How small can Pm²²⁺ be?

Pm²²⁺ (yttrium-like promethium) has 39 electrons and a fixed nucleus, with H = Σᵢ(−½∇ᵢ² − 61/rᵢ) + W (continuum, nonrelativistic, atomic units), where W sums 1/rᵢⱼ over 741 pairs. What do bounds on energies prove about ⟨Σrᵢ⟩, ⟨Σrᵢ²⟩ and ⟨Σ1/rᵢ²⟩ in an exact ground state, of energy E?

Bounds are rounded outwards (lower ones down, upper ones up), as are the two percentages that pin ⟨Σ1/rᵢ²⟩. The gap and percentages come from the printed numbers.

The Hartree–Fock determinant [Kr] 4d³ ⁴F gives E ≤ −9449. So for an observable A and any number t, a lower bound L on H + tA gives, in the ground state, t⟨A⟩ ≥ L − E ≥ L + 9449. Smearing the 39 electrons to Gaussians of width s lowers their repulsion, and their difference from a screening charge (charges q shaped like exp(−r²/a²)) has a positive Coulomb energy. Dropping that square gives Onsager's inequality W ≥ Σᵢu(rᵢ) − D, with u(r) = maxₛ[Σq erf(r/√(a² + s²))/r − 1/(√(2π)s)] and D = ΣΣqq′/√(π(a² + a′²)). That leaves independent electrons, whose lowest levels we add up. At t = 0, (q, a) = (1.7, 0.024), (6, 0.069), (17, 0.19), (14.3, 0.49) gives D ≤ 2700.21 (the unrounded sum of self-energies near 48.0, 208, 607, 166 and cross terms near 158, 170, 55.9, 569, 196, 522). At a few radii, with one term for each Gaussian and the smeared electron's self-energy last, adding the terms as rounded:

r | best s | u(r) | screened charge 61 − ru
0.01 | 0.016 | 64 + 95 + 101 + 33 − 25 = 268 | 58.3
0.02 | 0.018 | 56 + 93 + 100 + 33 − 22 = 260 | 55.8
0.05 | 0.027 | 32.3 + 79.2 + 97.7 + 32.8 − 14.8 = 227.2 | 49.6
0.1 | 0.043 | 16.9 + 55.1 + 90.5 + 32.4 − 9.3 = 185.6 | 42.4
0.2 | 0.071 | 8.5 + 29.9 + 71.1 + 30.9 − 5.6 = 134.8 | 34.0
0.5 | 0.18 | 3.40 + 12.00 + 33.77 + 23.58 − 2.22 = 70.53 | 25.7
1 | 0.39 | 1.70 + 6.00 + 16.98 + 13.96 − 1.02 = 37.62 | 23.4

Lower bounds on the filled levels of −½∇² − 61/r + u are 1s² −1607.14, 2s² −276.84, 2p⁶ −265.10, 3s² −79.67, 3p⁶ −74.38, 3d¹⁰ −64.35, 4s² −32.41, 4p⁶ −30.23, 4d³ −26.28, so E ≥ −6932.72 − 2700.21 ≥ −9633. That gap, 184 or 1.9% of the upper bound's size, gets divided by t, so t can't be small, while a large t distorts the atom.

The virial theorem puts the kinetic energy at T ≤ 9633. Hardy's inequality gives ⟨Σ1/rᵢ²⟩ ≤ 8T ≤ 77064. Filling oscillator shells, 2 × 1.5 + 6 × 2.5 + 12 × 3.5 + 19 × 4.5 = 145.5, gives ⟨Σrᵢ²⟩ ≥ 145.5²/2T ≥ 1.09. Filling hydrogenic ones gives ⟨Σ1/rᵢ⟩ ≤ 2√((2/2 + 8/8 + 18/18 + 11/32)T) ≤ 359, so ⟨Σrᵢ⟩ ≥ 39²/359 ≥ 4.2. Adding tA to the one-electron potential, and refitting the screening, gives, around the best t:

A | t | L | ⟨A⟩
Σ1/rᵢ² | −0.015 | −9942 | ≤ 32867
Σ1/rᵢ² | −0.03 | −10300 | ≤ 28367
Σ1/rᵢ² | −0.07 | −11655 | ≤ 31515
Σ1/rᵢ² | 0.03 | −9120 | ≥ 10966
Σ1/rᵢ² | 0.07 | −8583 | ≥ 12371
Σ1/rᵢ² | 0.15 | −7796 | ≥ 11020
Σrᵢ | 70 | −8898 | ≥ 7.8
Σrᵢ | 150 | −8144 | ≥ 8.7
Σrᵢ | 300 | −6927 | ≥ 8.4
Σrᵢ² | 100 | −9223 | ≥ 2.26
Σrᵢ² | 200 | −8912 | ≥ 2.68
Σrᵢ² | 500 | −8248 | ≥ 2.40

With the term 200r², (q, a) = (1.7, 0.024), (5.5, 0.068), (18.2, 0.19), (13.6, 0.32) gives D ≤ 3129.70 and, per electron, the lower bounds 1s² −1591.54, 2s² −258.93, 2p⁶ −247.73, 3s² −53.54, 3p⁶ −49.02, 3d¹⁰ −40.95, 4s² 19.21, 4f⁹ 19.79, so H + tA ≥ −5781.49 − 3129.70 ≥ −8912. Hence ⟨Σrᵢ²⟩ ≥ (−8912 + 9449)/200 ≥ 2.68. Compared with t = 0, this filling has 9 more in 4f, with 6 fewer in 4p and 3 fewer in 4d.

With the term 150r, (q, a) = (1.5, 0.023), (5, 0.061), (15.7, 0.16), (16.8, 0.33) gives D ≤ 3149.76 and, per electron, the lower bounds 1s² −1582.14, 2s² −243.65, 2p⁶ −233.48, 3s² −30.77, 3p⁶ −26.80, 3d¹⁰ −20.00, 4s² 42.50, 4p⁶ 43.73, 4f³ 44.61, so H + tA ≥ −4993.59 − 3149.76 ≥ −8144. Hence ⟨Σrᵢ⟩ ≥ (−8144 + 9449)/150 ≥ 8.7.

The term −0.03/r² lowers the effective l of s states to √(¼ − 0.06) − ½ = −0.064. Then (q, a) = (1.7, 0.022), (5.6, 0.066), (16.7, 0.18), (15, 0.48) gives D ≤ 2735.46 and, per electron, the lower bounds 1s² −1862.92, 2s² −302.40, 2p⁶ −271.53, 3s² −85.10, 3p⁶ −75.71, 3d¹⁰ −64.84, 4s² −33.96, 4p⁶ −30.61, 4d³ −26.44, so H + tA ≥ −7563.58 − 2735.46 ≥ −10300. Hence ⟨Σ1/rᵢ²⟩ ≤ (−10300 + 9449)/(−0.03) ≤ 28367.

For comparison, per electron in the determinant's (not canonical) orbitals:

subshell | ⟨1/r²⟩ | ⟨r⟩ | ⟨r²⟩
1s | 7333 | 0.0249 | 0.000827
2s | 798 | 0.106 | 0.0132
2p | 266 | 0.0900 | 0.00983
3s | 172 | 0.273 | 0.0852
3p | 57.0 | 0.263 | 0.0799
3d | 32.3 | 0.234 | 0.0643
4s | 47.5 | 0.579 | 0.376
4p | 15.7 | 0.586 | 0.386
4d | 8.59 | 0.590 | 0.397
sum over all 39 | 19082 | 11.7 | 5.64

So ⟨Σ1/rᵢ²⟩, of which 1s supplies 77%, is pinned between 64% and 149% of the determinant's value. The bound on ⟨Σrᵢ⟩ reaches 74% (from T alone, 36%), and that on ⟨Σrᵢ²⟩, of which 4p supplies 41%, reaches 48% (from T alone, 19%). Neither gets an upper bound, since for t < 0 the energy is unbounded below.